Raising a lower bound one Pauli string at a time: 10 electrons in 8 orbitals of ketene

Ketene (C₂H₂O, SMILES C=C=O, with its heavy atoms numbered from the left). It lies in the yz plane. Bond lengths in Å: C1–C2 1.29; C2–O 1.16. We keep 10 electrons in 8 localized RHF/6-31G* orbitals, and freeze the other 12. Filled in the mean field: 1 = σ(C2–O), 2 = sp(O), 3 = πy(C2–O), 4 = px(O), 5 = πx(C1–C2). Empty: 6 = πy*(C2–O), 7 = πx*(C1–C2–O), 8 = σ*(C2–O).

We keep only the states in which each of the orbital pairs (1, 8), (3, 6) and (5, 7) holds one up and one down electron. Orbitals 2 and 4 stay full. Each electron is then a qubit, which is 0 in the first orbital of its pair and 1 in the second. Qubits 1, 2 and 3 are the pairs' up electrons, and 4, 5 and 6 their down electrons. Leaving out states can only raise the energy, so a lower bound for these qubits is not one for the whole active space. In Pauli strings, with rounded coefficients in millihartree and without its constant or any very small terms, H is defined as the average of this sum and its image under the exchange of qubits 1 ↔ 4, 2 ↔ 5 and 3 ↔ 6:
174 X1 − 1670 Z1 + 105 X2 − 523 Z2 − 59 X3 − 389 Z3 + 150 X1X2 − 79 X1Z2 − 26 Y1Y2 − 13 Z1X2 − 13 Z1Z2 − 15 X1X3 + 23 X1Z3 + 4 Y1Y3 − 12 Z1X3 − 13 Z1Z3 + 171 X1X4 − 30 X1Z4 + 20 Z1Z4 + 239 X1X5 − 103 X1Z5 − 20 Z1X5 + 25 Z1Z5 − 44 X1X6 + 15 X1Z6 − 4 Z1X6 − 6 Z1Z6 − 16 X2X3 + 26 X2Z3 + 2 Z2X3 − 14 Z2Z3 + 143 X2X5 − 124 X2Z5 + 36 Z2Z5 − 27 X2X6 + 26 X2Z6 + 8 Z2X6 − 12 Z2Z6 + 117 X3X6 + 66 X3Z6 + 20 Z3Z6

E₀ is the lowest eigenvalue of this H. Its energy is linear in the moments, the expectation values of Pauli strings. As H is real, we can take the state to be real, so that strings with an odd number of Y's have moment zero. We also average the state over the exchange, so that a string and its image have the same moment. Minimizing ⟨H⟩ over all values of the moments that meet a chosen set of necessary conditions is a semidefinite program, and gives a lower bound (the moment or sum-of-squares hierarchy, or bootstrap).

The conditions that we impose are:
- Box bounds: every moment is within ±1.
- The square O†O has ⟨O†O⟩ ≥ 0 for every real combination O of the operators in a chosen basis, so that their moment matrix ⟨A†B⟩ is positive semidefinite. The basis can hold 1 and any string on one or two qubits, times i if it has an odd number of Y's. Products follow from X² = Y² = Z² = 1, XY = iZ, YZ = iX and ZX = iY. A moment enters the program when it first appears in H or in a condition, so a larger basis can bring new unknowns. So we test a candidate on the known part of its matrix, leaving out the operators whose products with it are new moments.

This H is small enough to diagonalize, so we do that first. To make a trial state, we take the main kets of the exact lowest state, and optimize and round their amplitudes. This trial state, which we don't normalize, gives an upper bound. Its kets give the qubits in order, with Z = 1 on 0 and Z = −1 on 1.
ψ = 200|000000⟩ − 27|001001⟩ − 26|010010⟩ − 10|010100⟩ − 10|100010⟩ − 9|100100⟩ + 7|010000⟩ + 7|000010⟩ − 5|110000⟩ − 5|000110⟩ + 4|011011⟩ − 3|001000⟩ − 3|000001⟩ + 2|001100⟩ + 2|110010⟩ + 2|001010⟩ + 2|010110⟩ + 2|110110⟩ + 2|100001⟩ + 2|010001⟩ − 2|011001⟩ − 2|001011⟩ + |101101⟩ + |011101⟩ + |101011⟩
Its energy is U ≈ −2597.961, and its correlation energy, counted from its first ket, is 59. By the gap we mean U minus the lower bound, and by a gain or loss a rise or fall of the lower bound. We also use E₀ to judge our progress and decide when to stop.

We start with these operators in the basis:
Basis: 1, X1, iY1, Z1, X2, iY2, Z2, X3, iY3, Z3, X4, iY4, Z4, X5, iY5, Z5, X6, iY6, Z6
The bound is then −2609.47.

At each step we look for single operators or small groups that would rule out the current minimizer, and shortlist them, mainly by cheap estimates that use ψ. We try each candidate by solving again, and keep the one that raises the bound most per operator. Those that we show or work through are picked afterwards: the winner, and a sample that favours large gains and violations. Choices are made before rounding, and ties or very near ties are broken arbitrarily. Gains, losses and computed bounds follow from the rounded gaps, so a very small gain or loss shows as zero. Moments, matrix entries, weights and other diagnostics are each rounded from unrounded values, so they can disagree in the last digits, or show as zero when small. Numbers are computed in floating point unless they are called proved. Proved bounds are rounded outwards, and the windows between them come from the printed numbers, as do percentages. By the minimizer we mean the optimal moments, taken near their analytic centre if they aren't unique.

The dual solution is a certificate: it writes ⟨H⟩ as the bound plus nonnegative terms, such as weighted squares. A term's slack is its value in ψ, so the slacks add up to the gap and show where the bound, or ψ, falls short. In a tight certificate, an operator's square can therefore have a large weight only if the operator nearly annihilates ψ. A certificate's split into squares isn't unique, so squares that we quote in different places can come from different splits. In tables, O combines the new operators, and perhaps some already in the basis, so that its square has a negative average at the minimizer.

Step 1. The gap is 11.51. We try 30 candidates, and show 8.
Terms with most slack, taking at most one from each block: the square of X2 + X5 + 0.72 iY2 + 0.94 + … with weight 41 has 4.8.
The off-diagonal moments that lower the minimizer's energy most, relative to ψ, are ⟨X2X5⟩ = −0.32 (−0.25 in ψ; coefficient 143 in ⟨H⟩, counting every term with this moment), ⟨X3X6⟩ = −0.32 (−0.26 in ψ; coefficient 117 in ⟨H⟩), ⟨X1X4⟩ = −0.101 (−0.085 in ψ; coefficient 171 in ⟨H⟩) and ⟨X2⟩ = 0.043 (0.059 in ψ; coefficient 105 in ⟨H⟩).
add | O | ⟨O†O⟩ | in ψ | gain
X1Z5, iY1Z5 | X1 + iY1 − X1Z5 − iY1Z5 | −0.22 | 0.042 | 2.76
Z2Z4 | Z2 + Z4 − Z2Z4 − 1 | −0.22 | 0.042 | 2.12
iX2Y5 | Z2 + Z5 + 0.6 iX2Y5 − 1.7 | −0.38 | 0.093 | 6.00
X2Z5 | X2 + 0.6 iY2 − 0.6 X2Z5 − 0.3 iY5 | −0.12 | 0.036 | 5.48
iY2X5 | Z2 + Z5 + 0.6 iY2X5 − 1.7 | −0.38 | 0.093 | 6.00
iY2Z5 | iY2 + 0.6 X2 − 0.6 iY2Z5 + 0.3 X5 | −0.12 | 0.036 | 5.75
Z2X5 | X5 + 0.6 iY5 − 0.6 Z2X5 − 0.3 iY2 | −0.12 | 0.036 | 5.48
Z2Z6 | Z2 + Z6 − Z2Z6 − 1 | −0.42 | 0.010 | 0.50
We keep iX2Y5.

Step 2. The gap is 5.51. We try 29 candidates, and show 8.
Terms with most slack: the square of X6 + X3 + 0.73 iY6 + 0.73 iY3 + … with weight 32 has 2.9.
(a) The minimizer has ⟨Z3Z6⟩ = 0.80 (1.00 in ψ), ⟨Z3⟩ = 0.948, ⟨X3X6⟩ = −0.32 and ⟨Y3Y6⟩ = 0.32. For O = Z3 + Z6 + 0.6 iX3Y6 − 1.8,
⟨O†O⟩ = 5.6 + 2⟨Z3Z6⟩ − 1.2⟨Y3Y6⟩ − 7.2⟨Z3⟩ + 1.2⟨X3X6⟩ = 5.60 + 1.60 − 0.38 − 6.83 − 0.38 = −0.39, against 0.025 in ψ.
Adding iX3Y6 would bring in 5 new moments. It gains 3.29.
(b) The minimizer has ⟨Z1Z3⟩ = 0.986 (0.953 in ψ). For O = Z1 − Z3 − 0.3 iY3X6,
⟨O†O⟩ = 2.09 − 2⟨Z1Z3⟩ + 0.6⟨X3X6⟩ = 2.090 − 1.972 − 0.192 = −0.074, against 0.025 in ψ.
Adding iY3X6 would bring in 5 new moments. It gains 3.29.
Gains from other candidates: iZ1Y3, iY3Z4 and iY3Z6 → 3.36; iZ1Y4 → 1.16; Z1Z5 → 0.59; X2Z5 → 0.17; X3X6 → 3.23; iZ3Y6 → 3.25.
We keep iX3Y6.

Step 3. The gap is 2.218. We try 30 candidates, and show 10.
Terms with most slack: the square of X4 + 0.92 X2 + 0.87 X5 + 1.66 + … with weight 32 has 0.9.
Off the diagonal, the energy is lowered most by ⟨X1X4⟩ = −0.096 (−0.085 in ψ; coefficient 171 in ⟨H⟩), ⟨X1X5⟩ = −0.096 (−0.089 in ψ; coefficient 239 in ⟨H⟩) and ⟨X1⟩ = −0.012 (−0.008 in ψ; coefficient 174 in ⟨H⟩).
The minimizer has ⟨Z1Z5⟩ = 0.930 (0.958 in ψ), ⟨Z1⟩ = 0.988 and ⟨Z2⟩ = 0.959. For O = Z2 + Z4 − Z2Z4 − 1,
⟨O†O⟩ = 4 + 4⟨Z1Z5⟩ − 4⟨Z1⟩ − 4⟨Z2⟩ = 4.000 + 3.720 − 3.952 − 3.836 = −0.068, against 0.042 in ψ.
Adding Z2Z4 would bring in 9 new moments. It gains 0.544.
Other candidates:
add | O | ⟨O†O⟩ | in ψ | gain
iY1Z2, iZ1Y2, iY1Z5 | X1 + 0.8 iY1Z2 + 0.7 iY1 − 0.7 X2 − 0.7 iZ1Y2 − 0.5 iY1Z5 | −0.045 | 0.010 | 1.141
X1Z4 | X1 + 0.5 iY1 − 0.5 X1Z4 − 0.1 iY4 | −0.010 | 0.0067 | 0.930
X1Z4, iY1Z4 | X1 + iY1 − X1Z4 − iY1Z4 | −0.10 | 0.033 | 1.049
iY1Z4 | iY1 + 0.5 X1 − 0.5 iY1Z4 − 0.1 iY4 | −0.011 | 0.0057 | 1.038
Z1X4 | X4 + 0.5 iY4 − 0.5 Z1X4 − 0.1 iY1 | −0.010 | 0.0067 | 0.918
iZ1Y4 | iY4 + 0.5 X4 − 0.5 iZ1Y4 − 0.1 iY1 | −0.011 | 0.0057 | 1.038
Z1Z4 | Z1 + Z4 − Z1Z4 − 1 | −0.10 | 0.033 | 0.643
iZ1Y5 | iY5 + 0.5 X5 − 0.5 iZ1Y5 + 0.13 X2 + 0.1 X1 | −0.0076 | 0.0062 | 1.102
Z2Z5 | Z2 − 0.9 Z2Z5 + 0.8 Z5 + 0.5 iX2Y5 − 0.9 | −0.034 | 0.0091 | 0.259
We keep iZ1Y5. The new certificate has iZ1Y5 in the square of X1 + 0.96 iY1 + 0.25 iY5 − 0.12 iZ1Y5 + …, with weight 773.

Step 4. The gap is 1.116. We try 29 candidates, and show 8.
Terms with most slack: the square of X1 + 0.96 iY1 + 0.34 X5 + 0.32 iY5 + … with weight 213 has 0.45.
The minimizer has ⟨Z1Z4⟩ = 0.958 (0.987 in ψ), ⟨Z1⟩ = 0.9886, ⟨X1X4⟩ = −0.09 and ⟨Y1Y4⟩ = 0.10. For O = X1X4 + 0.5 iX1Y4 + 0.5 iY1X4 + 0.1 Z1,
⟨O†O⟩ = 1.51 − 2⟨Z1⟩ + 0.5⟨Z1Z4⟩ − 0.1⟨Y1Y4⟩ + 0.1⟨X1X4⟩ = 1.5100 − 1.9772 + 0.4790 − 0.0100 − 0.0090 = −0.0072, against 0.0067 in ψ.
Adding X1X4, iX1Y4 and iY1X4 would bring in 12 new moments. They gain 0.408, and separately they gain 0.109, 0.160 and 0.163.
Other candidates:
add | O | ⟨O†O⟩ | in ψ | gain
X1Z4 | X1 + 0.5 iY1 − 0.5 X1Z4 − 0.1 iY4 | −0.0079 | 0.0067 | 0.273
Y1Y4 | Z1 + Z4 + 0.2 Y1Y4 − 2 | −0.036 | 0.023 | 0.155
iY1Z4 | iY1 + 0.5 X1 − 0.5 iY1Z4 − 0.1 iY4 | −0.0090 | 0.0057 | 0.312
Z1X4 | X4 + 0.5 iY4 − 0.5 Z1X4 − 0.1 iY1 | −0.0079 | 0.0067 | 0.272
Z1X4, iZ1Y4 | X4 + iY4 − Z1X4 − iZ1Y4 | −0.077 | 0.033 | 0.312
Z1Z4 | Z1 + Z4 − Z1Z4 − 1 | −0.077 | 0.033 | 0.169
Z4Z5 | Z4 + Z5 − Z4Z5 − 1 | −0.020 | 0.013 | 0.026
We keep iY1Z4.

Step 5. The gap is 0.804. We try 29 candidates, and show 6.
add | O | ⟨O†O⟩ | in ψ | gain
iY1Z2, iZ1Y2 | X2 + iZ1Y2 − 0.55 iY1Z2 − 0.54 X1 + 0.2 X5 − 0.1 Z4 | −0.0095 | 0.0095 | 0.109
iX2Y4 | Z2 − 0.45 Z1 + 0.25 iX2Y5 + 0.09 iX2Y4 − 0.06 iY2 − 0.5 | −0.00093 | 0.0052 | 0.120
iY2X4 | Z2 − 0.45 Z1 + 0.26 iX2Y5 + 0.09 iY2X4 − 0.06 iY2 − 0.51 | −0.00094 | 0.0051 | 0.113
iY2X6 | Z6 + 0.27 iX3Y6 − 0.22 Z4 − 0.04 X6 − 0.03 iY2X6 − 0.74 | −0.00060 | 0.0020 | 0.095
Y2Y6 | Z6 + 0.27 iX3Y6 − 0.22 Z4 − 0.04 X6 − 0.03 Y2Y6 − 0.74 | −0.00053 | 0.0021 | 0.076
iX4Y5, iY4X5 | Z4 − 0.7 Z5 + 0.53 iX4Y5 − 0.5 iY4X5 − 0.12 iX2Y5 − 0.3 | −0.0048 | 0.0087 | 0.104
We keep iX2Y4.

Step 6. The gap is 0.684. We try 29 candidates, and show 5.
add | O | ⟨O†O⟩ | in ψ | gain
iX1Y2, iY1X2 | Z1 − Z2 + 0.5 iX1Y2 − 0.49 iY1X2 − 0.2 iX2Y5 + 0.06 iY2 | −0.0034 | 0.0081 | 0.098
iX1Y2, iY1X2, iY1X5 | Z1 − Z2 + 0.9 iX1Y2 − 0.9 iY1X2 − 0.17 iX2Y5 − 0.13 iY1X5 | −0.0061 | 0.011 | 0.122
iY2X6 | (no short one found with round coefficients and a sizeable violation) | – | – | 0.131
Y2Y6 | Z6 + 0.27 iX3Y6 − 0.21 Z4 − 0.04 X6 − 0.03 Y2Y6 − 0.75 | −0.00042 | 0.0020 | 0.076
Y5Y6 | X3 + 0.96 iY3 + 0.27 X6 + 0.04 Z6 + 0.03 iY5 − 0.026 Y5Y6 | −0.00021 | 0.0011 | 0.042
We keep iY2X6.

Step 7. The gap is 0.553. We try 31 candidates, and show 4.
Terms with most slack: the square of X4 + 0.96 iY4 + 0.21 X2 + 0.23 + … with weight 628 has 0.24.
add | O | ⟨O†O⟩ | in ψ | gain
iX1Y2, iY1X2, iX1Y5 | Z2 − iX1Y2 − 0.97 Z1 + 0.97 iY1X2 + 0.16 iX1Y5 + 0.16 iX2Y5 | −0.0032 | 0.0094 | 0.104
Z1Z2 | (no short one found with round coefficients and a sizeable violation) | – | – | 0.045
Y2Y5 | X3 + iY3 − 0.65 Y2Y5 + 0.6 iX2Y5 + 0.27 X6 + 0.2 | −0.0088 | 0.0083 | 0.010
Y3Y6 | iX3Y6 − 0.96 Y3Y6 + 0.27 Z6 − 0.04 X6 + 0.03 iX2Y5 + 0.02 iX2Y4 | −0.00039 | 0.0025 | 0.016
We keep Z1Z2.

Step 8. The gap is 0.508. We try 29 candidates, and show 5.
The minimizer has ⟨Z1X2X6⟩ = −0.056 (0.02 in ψ; coefficient 0 in ⟨H⟩), ⟨Z1⟩ = 0.989, ⟨Z3⟩ = 0.962 and ⟨X2X6⟩ = 0.027. For O = X5 − Z4X5 − 0.7 X3 − 0.7 iY3,
⟨O†O⟩ = 2.98 − 2⟨Z1⟩ − 1.4⟨X2X6⟩ + 1.4⟨Z1X2X6⟩ − 0.98⟨Z3⟩ = 2.980 − 1.978 − 0.038 − 0.078 − 0.943 = −0.057, against 0.058 in ψ.
Adding Z4X5 would bring in 9 new moments. It gains 0.015.
Other candidates:
add | O | ⟨O†O⟩ | in ψ | gain
Z1X6 | X2 + iY2 − X6 + Z1X6 − 0.2 iY5 | −0.13 | 0.043 | 0.016
Y2Y3, Y2Y5, Y2Y6 | iY2X6 − Y2Y6 − 0.9 Z2 + 0.9 Z1Z2 + 0.3 Y2Y3 + 0.003 Y2Y5 | −0.13 | 0.023 | 0.028
iZ2Y5 | (no short one found with round coefficients and a sizeable violation) | – | – | 0.031
X3Z4 | X3 − X5 − iY5 − X3Z4 + 0.2 iY2 | −0.13 | 0.043 | 0.016
We keep iZ2Y5. The new certificate has iZ2Y5 in the square of X2 + 0.93 iY2 − 0.14 iZ2Y5 + 0.45 + …, with weight 135.

Step 9. The gap is 0.477. We try 29 candidates, and show 9.
add | O | ⟨O†O⟩ | in ψ | gain
Z1X2 | X6 + iY6 − 0.9 X2 + 0.9 Z1X2 − 0.3 iY3 | −0.13 | 0.023 | 0.018
iY1X6 | (no short one found with round coefficients and a sizeable violation) | – | – | 0.030
iY2X3, X3X5, iX3Y5 | Z4 + X3X5 + iX3Y5 − 0.2 iY2X3 − 1 | −0.13 | 0.043 | 0.030
X2X6 | Z1 + 0.7 X2X6 + 0.7 iY2X6 − 1 | −0.057 | 0.064 | 0.009
Y2Y6 | Z2 − Z1Z2 − 0.7 iY2X6 + 0.7 Y2Y6 | −0.061 | 0.058 | 0.020
X3Z4 | X3 − X3Z4 − 0.9 X5 − 0.9 iZ2Y5 | −0.11 | 0.051 | 0.017
X3X5, iX3Y5 | Z4 + 0.7 X3X5 + 0.7 iX3Y5 − 1 | −0.057 | 0.064 | 0.012
X3X5, iX3Y5, iY3X5 | Z4 + X3X5 + 0.5 iX3Y5 + 0.5 iY3X5 − 1 | −0.11 | 0.064 | 0.020
Z4X5 | X3 + iY3 − 0.9 X5 + 0.9 Z4X5 − 0.3 iY6 | −0.13 | 0.023 | 0.019
We keep iY1X6.

With 9 operators added, the bound is −2598.408 and the gap is 0.447. We stop here, because little is left to gain in this way.

Putting every allowed operator into the basis would leave a gap of 0.291.

To see which of the first 8 choices still matter, we take each out of the final basis in turn:
operators | gain when added | loss if removed now
iX2Y5 | 6.00 | 0.470
iX3Y6 | 3.29 | 3.17
iZ1Y5 | 1.102 | 0.049
iY1Z4 | 0.312 | 0.417
iX2Y4 | 0.120 | 0.180
iY2X6 | 0.131 | 0.101
Z1Z2 | 0.045 | 0.039
iZ2Y5 | 0.031 | 0.033

A cheaper search takes the candidate with the highest score per operator at each step, without trying the others. Let −v be the lowest eigenvalue that the candidate's block would have at the minimizer, and s the average in ψ of that eigenvector's square. From the same start, each score picks up to 9 operators, and stops sooner if it finds no candidate that fits. These are its picks, and the gap after each:
By the violation v: iX2Y5 → 5.51; iX3Y6 → 2.218; Z1Z4 → 1.575; iY2X4 → 1.070; Y2Y5 → 1.025; iY1X4 → 0.752; X3X6 → 0.677; Z3Z6 → 0.655; Y4Y5 → 0.644.
By the relative violation v/(v + s): Z1Z6 → 10.99; Y3Y6 → 8.14; iX2Y5 → 2.289; Z2Z5 → 2.146; iX3Y6 → 1.866; iY1Z4 → 0.966; iY2Z4 → 0.746; iX1Y4 → 0.703; iY2X4 → 0.600.
By their product v²/(v + s): iX2Y5 → 5.51; iX3Y6 → 2.218; Z1Z4 → 1.575; iX1Y4 → 1.270; Z2Z5 → 1.108; iY2X4 → 0.772; Y2Y5 → 0.740; iY1X5 → 0.706; X1X5 → 0.698.
The search above left 0.447 after 9 operators.

The sum-of-squares certificate for the conditions that we chose, rounded to rational numbers and verified in exact arithmetic, proves E₀ ≥ −2598.409. These are some of its main squares:
weight | operator | slack
650 | X4 + 0.98 iY4 + 0.13 iY1 + 0.13 X1 + … | 0.164
183 | X1 + 0.98 iY1 + 0.33 X5 + 0.32 iY5 + … | 0.056
149 | X2 + 0.94 iY2 − 0.43 Z2 + 0.51 + … | 0.060
104 | X3 + 0.95 iY3 + 0.35 Z6 + 0.29 X6 + … | 0.077
83 | Z6 + 0.3 iX3Y6 + 0.12 Z3 − 0.97 + … | 0.062
22 | iY5 + 0.92 X5 − 0.58 Z2 + 0.4 + … | 0.014
To see why X4 and iY4 go together, note that X4|000000⟩ = −iY4|000000⟩. So this ket of ψ is annihilated by X4 + iY4. Its square averages to 0.021 in ψ, against 1.0 for X4 alone.
Note that X1|000000⟩ = −iY1|000000⟩. So this ket of ψ is annihilated by X1 + iY1. Its square averages to 0.021 in ψ, against 1.0 for X1 alone.
Note that X2|000000⟩ = −iY2|000000⟩. So this ket of ψ is annihilated by X2 + iY2. Its square averages to 0.085 in ψ, against 1.0 for X2 alone.

With the trial state, we have proved −2598.409 ≤ E₀ ≤ −2597.961, a window of 0.448, or 0.76% of ψ's correlation energy. Our earlier diagonalization gave E₀ ≈ −2598.253, so the lower bound is off by 0.156 and the upper by 0.292.